Building the Kantorovich potential of four electrons on 10 sites of a simple cubic lattice

A finite lattice model has four electrons, at most one per site. The sites are A (0,0,0), B (0,0,1), C (1,0,1), D (0,1,1), E (1,1,1), F (2,1,1), G (1,0,2), H (1,1,2), J (2,1,2), K (1,0,3). The Coulomb pair energy 120/r is rounded to w = 120, 85, 69, 60, 54, 49, 40, 38 at squared distances r² = 1, 2, 3, 4, 5, 6, 9, 10. The mean occupations are ρ = A 0.6, B 0.8, C 0.4, D 0.4, E 0.4, F 0.2, G 0.4, H 0.4, J 0.2, K 0.2. A plan is a mixture of configurations (lists of occupied sites) with these means, and V is the least mean repulsion of any plan. No quantum state with these occupations has less.

The pair energies are
    B   C   D   E   F   G   H   J   K
A 120  85  85  69  49  54  49  40  38
B     120 120  85  54  85  69  49  54
C          85 120  85 120  85  69  60
D             120  60  69  85  54  49
E                 120  85 120  85  54
F                      69  85 120  49
G                         120  85 120
H                             120  85
J                                  69

Given any potential u on the sites, call a configuration's repulsion minus its sum of u its net energy. If c is the lowest of the 210 net energies, averaging gives V ≥ c + Σ u_i ρ_i. Start from the Hartree potential Σ_{j≠i} w_ij ρ_j, rounded: u = A 258, B 295, C 354, D 323, E 339, F 274, G 313, H 307, J 266, K 237. The lowest is CDFK, with c = 388 − 354 − 323 − 274 − 237 = −800, so V ≥ −800 + 1200.6 = 400.6.

If every lowest configuration has at most k electrons in a set S, but ρ(S) > k, raising u on S by δ gains δ(ρ(S) − k), until a fuller configuration ties. Each step scans many sets for an S with a large gain. It lists the configurations that are lowest, then one that ties with them soonest and its present net energy. A site written twice counts double, and is raised by 2δ.
1. S = BEH has ρ = 1.6 but gets none from CDFK. CDFH has 1 there, at 485 − 354 − 323 − 274 − 307 = −773, so δ = 27. Now u = (258, 322, 354, 323, 366, 274, 313, 334, 266, 237), c = −800, V ≥ 443.8.
2. S = ABF has ρ = 1.6 but gets 1 from CDFH, CDFK. BCFH has 2 there, at 498 − 322 − 354 − 274 − 334 = −786, so δ = 14. Now u = (272, 336, 354, 323, 366, 288, 313, 334, 266, 237), c = −814, V ≥ 452.2.
3. S = ABCG has ρ = 2.2 but gets at most 2 from BCFH, CDFH, CDFK. ABEG has 3 there, at 498 − 272 − 336 − 366 − 313 = −789, so δ = 25. Now u = (297, 361, 379, 323, 366, 288, 338, 334, 266, 237), c = −864, V ≥ 457.2.
4. S = BDK has ρ = 1.4 but gets 1 from ABEG, BCFH. BDFG has 2 there, at 457 − 361 − 323 − 288 − 338 = −853, so δ = 11. Now u = (297, 372, 379, 334, 366, 288, 338, 334, 266, 248), c = −875, V ≥ 461.6.
5. S = ABDHJK has ρ = 2.6 but gets 2 from ABEG, BCFH, BDFG. ACDH has 3 there, at 474 − 297 − 379 − 334 − 334 = −870, so δ = 5. Now u = (302, 377, 379, 339, 366, 288, 338, 339, 271, 253), c = −885, V ≥ 464.6.
6. S = J has ρ = 0.2 but gets none from ABEG, ACDH, BCFH, BDFG. BEGJ has 1 there, at 474 − 377 − 366 − 338 − 271 = −878, so δ = 7. Now u = (302, 377, 379, 339, 366, 288, 338, 339, 278, 253), c = −885, V ≥ 466.
7. S = ABDJK has ρ = 2.2 but gets at most 2 from ABEG, ACDH, BCFH, BDFG, BEGJ. ACDJ has 3 there, at 418 − 302 − 379 − 339 − 278 = −880, so δ = 5. Now u = (307, 382, 379, 344, 366, 288, 338, 339, 283, 258), c = −895, V ≥ 467.
8. S = BH has ρ = 1.2 but gets at most 1 from ABEG, ACDH, ACDJ, BDFG, BEGJ. ABFH has 2 there, at 426 − 307 − 382 − 288 − 339 = −890, so δ = 5. Now u = (307, 387, 379, 344, 366, 288, 338, 344, 283, 258), c = −900, V ≥ 468.
9. S = K has ρ = 0.2 but gets none from ABEG, ABFH, ACDH, BCFH, BDFG, BEGJ. ABEK has 1 there, at 420 − 307 − 387 − 366 − 258 = −898, so δ = 2. Now u = (307, 387, 379, 344, 366, 288, 338, 344, 283, 260), c = −900, V ≥ 468.4.
10. S = ABBCDGHJK has ρ = 4.2 but gets 4 from ABEG, ABEK, ABFH, ACDH, BCFH, BDFG, BEGJ, BEJK. BCHK has 5 there, at 473 − 387 − 379 − 344 − 260 = −897, so δ = 3. Now u = (310, 393, 382, 347, 366, 288, 341, 347, 286, 263), c = −912, V ≥ 469.
11. S = ABBCDJ has ρ = 3.2 but gets 3 from ABEG, ABEK, ABFH, ACDH, BCFH, BCHK, BDFG, BEGJ, BEJK. BCDJ has 5 there, at 497 − 393 − 382 − 347 − 286 = −911, so δ = 1/2 = 0.5. Now u = (310.5, 394, 382.5, 347.5, 366, 288, 341, 347, 286.5, 263), c = −913.5, V ≥ 469.1.

The lowest configurations can now be mixed into ρ, and such a plan attains the bound:
probability | configuration | repulsion | sum of u
0.2 | ABEG | 120 + 69 + 54 + 85 + 85 + 85 = 498 | 1411.5
0.2 | ACDH | 85 + 85 + 49 + 85 + 85 + 85 = 474 | 1387.5
0.1 | ABEK | 120 + 69 + 38 + 85 + 54 + 54 = 420 | 1333.5
0.1 | ABFH | 120 + 49 + 49 + 54 + 69 + 85 = 426 | 1339.5
0.1 | BCDJ | 120 + 120 + 49 + 85 + 69 + 54 = 497 | 1410.5
0.1 | BCHK | 120 + 69 + 54 + 85 + 60 + 85 = 473 | 1386.5
0.1 | BDFG | 120 + 54 + 85 + 60 + 69 + 69 = 457 | 1370.5
0.1 | BEGJ | 85 + 85 + 49 + 85 + 85 + 85 = 474 | 1387.5
Hence V = 0.2·498 + 0.2·474 + 0.1·420 + 0.1·426 + 0.1·497 + 0.1·473 + 0.1·457 + 0.1·474 = 469.1, which is 131.18 below the mean field, Σ_{i<j} w_ij ρ_i ρ_j = 600.28. Relative to that 131.18, the gap was 52% initially, 9.1% after step 3, 2.4% after step 6, 0.53% after step 9 and 0.076% after step 10.